Temple and Schur bounds for Fe₃Co as a sulfide-bridged cubane

Site 1 is Co²⁺ (s = 3/2); sites 2, 3 are Fe²⁺ (s = 2); site 4 is Fe³⁺ (s = 5/2). H = Σ J Sᵢ·Sⱼ over 6 bonds (model values, cm⁻¹):
J = 280 on 2–4
J = 250 on 3–4
J = 130 on 1–4
J = 100 on 1–2, 1–3, 2–3
Bound E(S), the lowest energy of total spin S, and find the ground state's spin.

Bounds are rounded outwards (lower ones down, upper ones up), and the squared elements w and the terms of Schur's sum are rounded up. Errors and differences come from the printed numbers.

With S(…) summing spins, H is H₀ = 100 S₂·S₃ + 250 S(2,3)·S₄ + 100 S₁·S(2,3,4) plus V = 30 S₁·S₄ + 30 S₂·S₄. If S(2,3) and S(2,3,4) have spins a and b, H₀ has Kambe's levels ε = −75 a(a+1) + 75 b(b+1) + 50 S(S+1) − 1881.25. Piece by piece,
  30 S₄·S(1,2) ≥ −30×(5/2)×(7/2 + 1) = −337.5
So V ≥ −337.5.

By Weyl, a sector's nth level is at least its nth ε − 337.5; ρ is this bound for n = 2. Its first Kambe state has ⟨H⟩ = η ≥ E, where each bond of V adds J × projection factors × the dot product of the groups it joins. V's squared elements w to other states follow from 6j symbols, and only nonzero ones are listed. Temple gives E ≥ η − Σw/(ρ − η) if η < ρ. The Schur complement gives E ≥ L if L < ρ and Σ w/(ε − 337.5 − L) ≤ η − L.

S = 0, 4 multiplets: (a, b) = (4, 3/2) at ε = −3100, (3, 3/2) at −2500, (2, 3/2) at −2050, (1, 3/2) at −1750.
  η = −3100 + 30×(−1)×(−15/4) + 30×(1/2)×(−25/2) = −3175, and ρ = −2837.5.
  To (3, 3/2) at −2500: w = 30²×135/112 < 1084.9
  Temple: E ≥ −3175 − 1084.9/337.5 ≥ −3178.22.
  Schur: L = −3178.19 works, as 1084.9/340.69 ≤ 3.1845 ≤ 3.19.

S = 1, 11 multiplets: (a, b) = (4, 3/2) at ε = −3000, (3, 1/2) at −2625, (4, 5/2) at −2625, (3, 3/2) at −2400, …
  η = −3000 + 30×(−1)×(−11/4) + 30×(1/2)×(−25/2) = −3105, and ρ = −2962.5.
  To (4, 5/2) at −2625: w = 30²×3 = 2700
  To (3, 3/2) at −2400: w = 30²×135/112 < 1085
  Temple: E ≥ −3105 − 3785/142.5 ≥ −3131.57.
  Schur: L = −3124.48 works, as 2700/161.98 + 1085/386.98 ≤ 16.669 + 2.804 = 19.473 ≤ 19.48.

S = 2, 15 multiplets: (a, b) = (4, 3/2) at ε = −2800, (3, 1/2) at −2425, (4, 5/2) at −2425, (3, 3/2) at −2200, …
  η = −2800 + 30×(−1)×(−3/4) + 30×(1/2)×(−25/2) = −2965, and ρ = −2762.5.
  To (4, 5/2) at −2425: w = 30²×7 = 6300
  To (3, 3/2) at −2200: w = 30²×135/112 < 1085
  Temple: E ≥ −2965 − 7385/202.5 ≥ −3001.47.
  Schur: L = −2994.53 works, as 6300/232.03 + 1085/457.03 ≤ 27.152 + 2.375 = 29.527 ≤ 29.53.

Diagonalization certifies −3177.01444 ≤ E(0) ≤ −3177.01443. Errors from that upper end, relative to η − E ≈ −3175 + 3177.01443 = 2.01443, with Schur and Ritz keeping the lowest Kambe states exactly:
  Weyl: ≥ −3437.5 (12931%)
  Temple: ≥ −3178.22 (60%)
  1 state: ≥ −3178.19 (58%), ≤ −3175 (100%)
  2 states: ≥ −3177.0170 (0.13%), ≤ −3177.001 (0.67%)
  3 states: ≥ −3177.01445 (<0.01%), ≤ −3177.01437 (<0.01%)
With the true second level, about −2641.12, in place of ρ, Temple's formula would give −3175 − 1084.9/533.88 ≈ −3177.032, an error of 0.87%.

For other spins Weyl gives E(3) ≥ −2837.5 from (4, 3/2), E(4) ≥ −2062.5 from (4, 5/2), E(5) ≥ −1037.5 from (4, 7/2), and no less for the rest. So S = 0 is lowest, by between −3124.48 + 3177.01443 = 52.53443 and −3105 + 3177.01444 = 72.01444 cm⁻¹.